An electron in a tetragonal nanocrystal with 14 facets

In nm, the crystal is cut out by z ≤ 3, x + y ≤ 5 and x + z ≤ 4, with their images under all sign changes and the exchange of x and y. Bound the lowest eigenvalue λ of the continuum −∇² with hard walls, and the confinement energy 38.1λ/m meV for an effective mass of m = 0.1 electron masses.

Bounds are rounded outwards (lower ones down, upper ones up). Gaps, percentages and energies in meV come from the printed bounds.

facet | copies | corners | area | distance from (0, 0, 0) | copies×area/distance
z = 3 | 2 | (−1, −1, 3), (1, −1, 3), (1, 1, 3), (−1, 1, 3) | 4 | 3 | 8/3
x + y = 5 | 4 | (5/2, 5/2, −3/2), (1, 4, 0), (5/2, 5/2, 3/2), (4, 1, 0) | 9√2/2 | 5√2/2 | 36/5
x + z = 4 | 8 | (4, −1, 0), (4, 1, 0), (5/2, 5/2, 3/2), (1, 1, 3), (1, −1, 3), (5/2, −5/2, 3/2) | 21√2/2 | 2√2 | 42

The volume is 8 + 30 + 112 = 150, and a ball of that volume has a lower level (Faber–Krahn), so λ ≥ 0.9084. A trial state that is constant on scaled copies of the surface gives λ ≤ π²Σ(area/distance)/(3×volume) ≈ π²×51.867/(3×150.00), at most 1.138.

The section at height z or −z has the area S = 46 − 8z − 4z² for 0 ≤ z ≤ 3/2 and 64 − 32z + 4z² for 3/2 ≤ z ≤ 3. By Faber–Krahn in the plane it costs at least V = (2.4048255…)²π/S, so the lowest level of −f″ + Vf is a lower bound. With each slab's least V, integrate −f″ + Vf = 0.817f downwards from f(3) = 0:

down to z | largest S | V ≥ | −f′/f
2.8 | 5.760 | 3.15 | 5.15
2.6 | 7.840 | 2.31 | 2.71
2.4 | 10.24 | 1.77 | 1.89
2.2 | 12.96 | 1.40 | 1.46
2 | 16.00 | 1.13 | 1.18
1.8 | 19.36 | 0.938 | 0.973
1.6 | 23.04 | 0.788 | 0.810
1.4 | 26.96 | 0.673 | 0.672
1.2 | 30.64 | 0.592 | 0.552
1 | 34.00 | 0.534 | 0.446
0.8 | 37.04 | 0.490 | 0.349
0.6 | 39.76 | 0.456 | 0.258
0.4 | 42.16 | 0.430 | 0.172
0.2 | 44.24 | 0.410 | 0.087
0 | 46.00 | 0.394 | 0.0017

With no node and f still growing at the middle, λ ≥ 0.817. Among states even under x → −x, y → −y and z → −z, Liu's Crouzeix–Raviart bound (9226 faces) puts the first two levels above 0.931 and 2.62. Given the second, Lehmann–Goerisch turns each Ritz upper bound into a lower one, here with polynomials on 72 tetrahedra:

degree | functions | lower | upper | gap/upper | time
2 | 110 | 0.972 | 0.991 | 1.9% | 20 ms
3 | 354 | 0.97853 | 0.97918 | 0.066% | 40 ms
4 | 820 | 0.97875 | 0.97889 | 0.014% | 80 ms
6 | 2706 | 0.978810 | 0.978828 | 0.0018% | 0.6 s

With 0.978810 ≤ λ ≤ 0.978828, the energy is 372.926 to 372.934 meV, of which Faber–Krahn proves 93% and the slices 83%. The lowest level that is odd under x → −x lies in [1.88216, 1.88254], by the same method, so it is 344.16 to 344.33 meV higher. The lowest level that is odd under z → −z lies in [2.18866, 2.18944], by the same method, so it is 460.94 to 461.26 meV higher.